How much charge puts CH⁶⁺'s 2pπ level at −50/9?

An electron in ℝ³ has H = −½Δ − λ(6/r_A + 1/r_B) in atomic units, with A and B fixed 0.3 apart. 2pπ is the lowest level with axial angular momentum 1. We enclose the coupling λ at which its energy is −50/9.

Bounds are rounded outwards (lower ones down, upper ones up), and the denominator ⟨P·WP⟩ is rounded down. Gaps come from the printed bounds.

Put ξ = (r_A+r_B)/0.3, η = (r_B−r_A)/0.3 and ψ = (x+iy)e^(−0.5ξ)P(ξ,η), with AB along z. Times 2r_Ar_B, the equation becomes LP = λWP, with W = 2.1ξ + 1.5η ≥ 0.6 and
LP = −(ξ²−1)(P_ξξ − P_ξ) − 4ξ(P_ξ − 0.5P) − (1−η²)(P_ηη − 0.25P) + 4ηP_η.
L is symmetric for the weight [(ξ²−1)(1−η²)]e^(−ξ), under which ξ and η are independent, with ⟨ξ⟩ = 7/2, ⟨ξ²⟩ = 15, ⟨η²⟩ = 1/5, ⟨η⁴⟩ = 3/35, ⟨η⁶⟩ = 1/21 and ⟨η⁸⟩ = 1/33.

λ is the lowest eigenvalue of this problem, and Temple's bound needs a floor ρ under the second. The values of 1/λ are the eigenvalues of the attraction relative to −½Δ + 50/9. For one charge Z they are (3/10)Z times 1/2 (once), 1/3, 1/4, …, from hydrogen's levels at m = 1. By Weyl's inequality, the sum's second is at most A's second plus B's first. So 1/λ₂ ≤ (9/5)(1/3) + (3/10)(1/2), and ρ = 4/3 will do. Adding the two top ones already gives λ ≥ 20/21.

L acts as
L(1) = 0.25 + 2ξ − 0.25η²,
L(η) = 4.25η + 2ξη − 0.25η³,
L(η²) = −2 + 10.25η² + 2ξη² − 0.25η⁴,
so P = 11 + 4η + η² has LP = 0.75 + 22ξ + 17η + 8ξη + 7.5η² + 2ξη² − η³ − 0.25η⁴ and WP = 23.1ξ + 16.5η + 8.4ξη + 6η² + 2.1ξη² + 1.5η³.
Then ⟨P·LP⟩/⟨P·WP⟩ ≈ 939.3524/973.2685, the mean, is between 0.96515 and 0.96516, so λ ≤ 0.96516. The residual f = LP − 0.97WP is
0.75 − 0.407ξ + 0.995η − 0.148ξη + 1.68η² − 0.037ξη² − 2.455η³ − 0.25η⁴.
Averaged over η, f² is about 1.304 − 0.8841ξ + 0.1762ξ², and its exact coefficients give ⟨f²⟩ ≤ 0.853. The variance is at most ⟨f²/W⟩/⟨P·WP⟩, and W ≥ 0.6 puts that under 0.853/(0.6×973.2685) ≤ 0.00147. Temple's bound, mean − variance/(ρ − mean), is λ ≥ 0.96515 − 0.00147/(4/3 − 0.96516) ≥ 0.9611.

Goerisch's device recovers what W ≥ 0.6 wastes: for any polynomial w, ⟨f²/W⟩ ≤ 2⟨fw⟩ − ⟨Ww²⟩ + ⟨(f−Ww)²⟩/0.6. From 1.43 at w = 0, the best w of degrees (0,1) in ξ and η gives 0.654 (λ ≥ 0.96332), (1,2) gives 0.321 (λ ≥ 0.96425), (1,4) gives 0.209 (λ ≥ 0.96456), (2,6) gives 0.142 (λ ≥ 0.96475) and (4,8) gives 0.110 (λ ≥ 0.96484).

At w = 0, dropping any term but the 11 from 11 + 4η + η² leaves [0.673, 0.980] without 4η and [0.946, 0.966] without η².

Lehmann's method maximizes Temple's bound over all P of given degrees in ξ and η, still with ρ = 4/3. The small w has the same degrees as P, and the large w, which the gap refers to, one more in ξ and two more in η. Each row raises whichever degree turns out to help more.
degrees | λ ≥ (small w) | λ ≥ (large w) | λ ≤ | gap/λ | time
(0,0) | 0.701 | 0.934 | 0.980 | 4.8% | 2 ms
(0,1) | 0.9516 | 0.9629 | 0.9655 | 0.27% | 3 ms
(0,2) | 0.96394 | 0.96477 | 0.96514 | 0.038% | 5 ms
(1,2) | 0.96470 | 0.96496 | 0.96509 | 0.013% | 10 ms
(2,2) | 0.964856 | 0.965023 | 0.965081 | 0.0060% | 20 ms
(2,3) | 0.965008 | 0.965047 | 0.965078 | 0.0032% | 40 ms
(3,3) | 0.965051 | 0.965065 | 0.965077 | 0.0012% | 70 ms
(4,3) | 0.9650658 | 0.9650715 | 0.9650764 | 0.00051% | 0.2 s
(5,3) | 0.9650710 | 0.9650741 | 0.9650763 | 0.00023% | 0.3 s

By scaling, charges 6 and 1 at the distance 0.3λ have the energy (−50/9)/λ². By the virial theorem, distance times energy falls as they part, so CH⁶⁺ at 0.3 has 2pπ below (−50/9)/0.965077 ≤ −5.756.